Kerr modes with frequency doubling on an infinite decorated chain of three sites per cell

The a are boson annihilation operators, with no limit on the numbers n = a†a. H is the sum of h over all shifts of the site numbers by multiples of 3. Enclose the ground-state energy per cell, e₀, for
  (a) h = −2a₂†a₂ − 2a₃†a₃ + 2a₁†²a₁² + 3a₂†²a₂² + a₃†²a₃² − (4a₂² + a₂†²a₁ + 2a₃†²a₂ + 2a₆†²a₂ + a₆†²a₃ + h.c.)
  (b) h = −4a₁†a₁ − 4a₂†a₂ − 4a₃†a₃ + 3a₁†²a₁² + a₂†²a₂² + 2a₃†²a₃² − (2a₁² + 2a₂² + 2a₂†²a₁ + 3a₃†²a₂ + 2a₆†²a₂ + a₆†²a₃ + h.c.)
  (c) h = 4a₁†a₁ + 4a₂†a₂ + a₁†²a₁² + a₂†²a₂² + 2a₃†²a₃² − (2a₂² + a₂†²a₁ + 2a₃†²a₂ + 2a₆†²a₂ + 2a₆†²a₃ + h.c.)
  (d) h = −2a₁†a₁ − 2a₂†a₂ + 6a₃†a₃ + 2a₁†²a₁² + 3a₂†²a₂² + 2a₃†²a₃² − (6a₁² + 2a₂² + 2a₂†²a₁ + 2a₃†²a₂ + 4a₆†²a₂ + 2a₆†²a₃ + h.c.)

Bounds are rounded outwards (lower ones down, upper ones up). Percentages come from the rounded numbers as printed.

(a) With |A|² = A†A, put each term that changes the n's into a square:
  (1/4)|4a₁ − a₂²|² = 4a₁†a₁ + (1/4)a₂†²a₂² − (a₂†²a₁ + h.c.)
  (1/3)|6a₂ − a₃²|² = 12a₂†a₂ + (1/3)a₃†²a₃² − (2a₃†²a₂ + h.c.)
  (1/3)|6a₂ − a₆²|² = 12a₂†a₂ + (1/3)a₆†²a₆² − (2a₆†²a₂ + h.c.)
  (1/6)|6a₃ − a₆²|² = 6a₃†a₃ + (1/6)a₆†²a₆² − (a₆†²a₃ + h.c.)
  (2/3)|−6 + a₂²|² = 24 + (2/3)a₂†²a₂² − (4a₂² + h.c.)
Since a†²a² = n(n − 1), what is left, up to shifts, is −24 and a function of each whole number n:
  2n₁(n₁ − 1) − 4n₁ ≥ −4, at n₁ = 1
  (25/12)n₂(n₂ − 1) − 26n₂ ≥ −189/2, at n₂ = 7
  (1/6)n₃(n₃ − 1) − 8n₃ ≥ −100, at n₃ = 24
The squares are nonnegative, so adding all this gives e₀ ≥ −445/2 = −222.5.

For an upper bound, take coherent states with α = (1, 2.5, 4) in every cell, which replace each a and a† by its α. Then ⟨h⟩ = −2·6.25 − 2·16 + 2 + 3·39.0625 + 256 − 8·6.25 − 2·6.25 − 4·40 − 4·40 − 2·64 = −179.8125.

Hence −222.5 ≤ e₀ ≤ −179.8125, a gap of 24% of the trial energy's depth below the vacuum (at 0).

(b) Take
  (1/3)|6a₁ − a₂²|² = 12a₁†a₁ + (1/3)a₂†²a₂² − (2a₂†²a₁ + h.c.)
  |3a₂ − a₃²|² = 9a₂†a₂ + a₃†²a₃² − (3a₃†²a₂ + h.c.)
  (1/2)|4a₂ − a₆²|² = 8a₂†a₂ + (1/2)a₆†²a₆² − (2a₆†²a₂ + h.c.)
  (1/4)|4a₃ − a₆²|² = 4a₃†a₃ + (1/4)a₆†²a₆² − (a₆†²a₃ + h.c.)
  (2/3)|−3 + a₁²|² = 6 + (2/3)a₁†²a₁² − (2a₁² + h.c.)
  (1/6)|−12 + a₂²|² = 24 + (1/6)a₂†²a₂² − (2a₂² + h.c.)
What is left, up to shifts, is −30 and
  (7/3)n₁(n₁ − 1) − 16n₁ ≥ −36, at n₁ = 4
  (1/2)n₂(n₂ − 1) − 21n₂ ≥ −231, at n₂ = 21
  (1/4)n₃(n₃ − 1) − 8n₃ ≥ −68, at n₃ = 16
So e₀ ≥ −365.

For an upper bound, take coherent states with α = (2, 4, 3.5) in every cell. Then ⟨h⟩ = −4·4 − 4·16 − 4·12.25 + 3·16 + 256 + 2·150.0625 − 4·4 − 4·16 − 4·32 − 6·49 − 4·49 − 2·42.875 = −308.625.

Hence −365 ≤ e₀ ≤ −308.625, a gap of 18% of the trial energy's depth below the vacuum (at 0).

(c) Take
  (1/6)|6a₁ − a₂²|² = 6a₁†a₁ + (1/6)a₂†²a₂² − (a₂†²a₁ + h.c.)
  (1/2)|4a₂ − a₃²|² = 8a₂†a₂ + (1/2)a₃†²a₃² − (2a₃†²a₂ + h.c.)
  (1/2)|4a₂ − a₆²|² = 8a₂†a₂ + (1/2)a₆†²a₆² − (2a₆†²a₂ + h.c.)
  (2/3)|3a₃ − a₆²|² = 6a₃†a₃ + (2/3)a₆†²a₆² − (2a₆†²a₃ + h.c.)
  (2/9)|−9 + a₂²|² = 18 + (2/9)a₂†²a₂² − (2a₂² + h.c.)
What is left, up to shifts, is −18 and
  n₁(n₁ − 1) − 2n₁ ≥ −2, at n₁ = 1
  (11/18)n₂(n₂ − 1) − 12n₂ ≥ −65, at n₂ = 10
  (1/3)n₃(n₃ − 1) − 6n₃ ≥ −30, at n₃ = 9
So e₀ ≥ −115.

For an upper bound, take coherent states with α = (1.2, 3, 3.2) in every cell. Then ⟨h⟩ = 4·1.44 + 4·9 + 2.0736 + 81 + 2·104.8576 − 4·9 − 2·10.8 − 4·30.72 − 4·30.72 − 4·32.768 = −99.8832.

Hence −115 ≤ e₀ ≤ −99.8832, a gap of 15% of the trial energy's depth below the vacuum (at 0).

(d) Take
  (2/3)|3a₁ − a₂²|² = 6a₁†a₁ + (2/3)a₂†²a₂² − (2a₂†²a₁ + h.c.)
  (1/3)|6a₂ − a₃²|² = 12a₂†a₂ + (1/3)a₃†²a₃² − (2a₃†²a₂ + h.c.)
  |4a₂ − a₆²|² = 16a₂†a₂ + a₆†²a₆² − (4a₆†²a₂ + h.c.)
  (2/3)|3a₃ − a₆²|² = 6a₃†a₃ + (2/3)a₆†²a₆² − (2a₆†²a₃ + h.c.)
  (6/5)|−5 + a₁²|² = 30 + (6/5)a₁†²a₁² − (6a₁² + h.c.)
  (2/7)|−7 + a₂²|² = 14 + (2/7)a₂†²a₂² − (2a₂² + h.c.)
What is left, up to shifts, is −44 and
  (4/5)n₁(n₁ − 1) − 8n₁ ≥ −24, at n₁ = 5
  (43/21)n₂(n₂ − 1) − 30n₂ ≥ −376/3, at n₂ = 8
  nothing on site 3
So e₀ ≥ −580/3 ≥ −193.3334.

For an upper bound, take coherent states with α = (2.2, 2.6, 3.4) in every cell. Then ⟨h⟩ = −2·4.84 − 2·6.76 + 6·11.56 + 2·23.4256 + 3·45.6976 + 2·133.6336 − 12·4.84 − 4·6.76 − 4·14.872 − 4·30.056 − 8·30.056 − 4·39.304 = −165.1248.

Hence −193.3334 ≤ e₀ ≤ −165.1248, a gap of 17% of the trial energy's depth below the vacuum (at 0).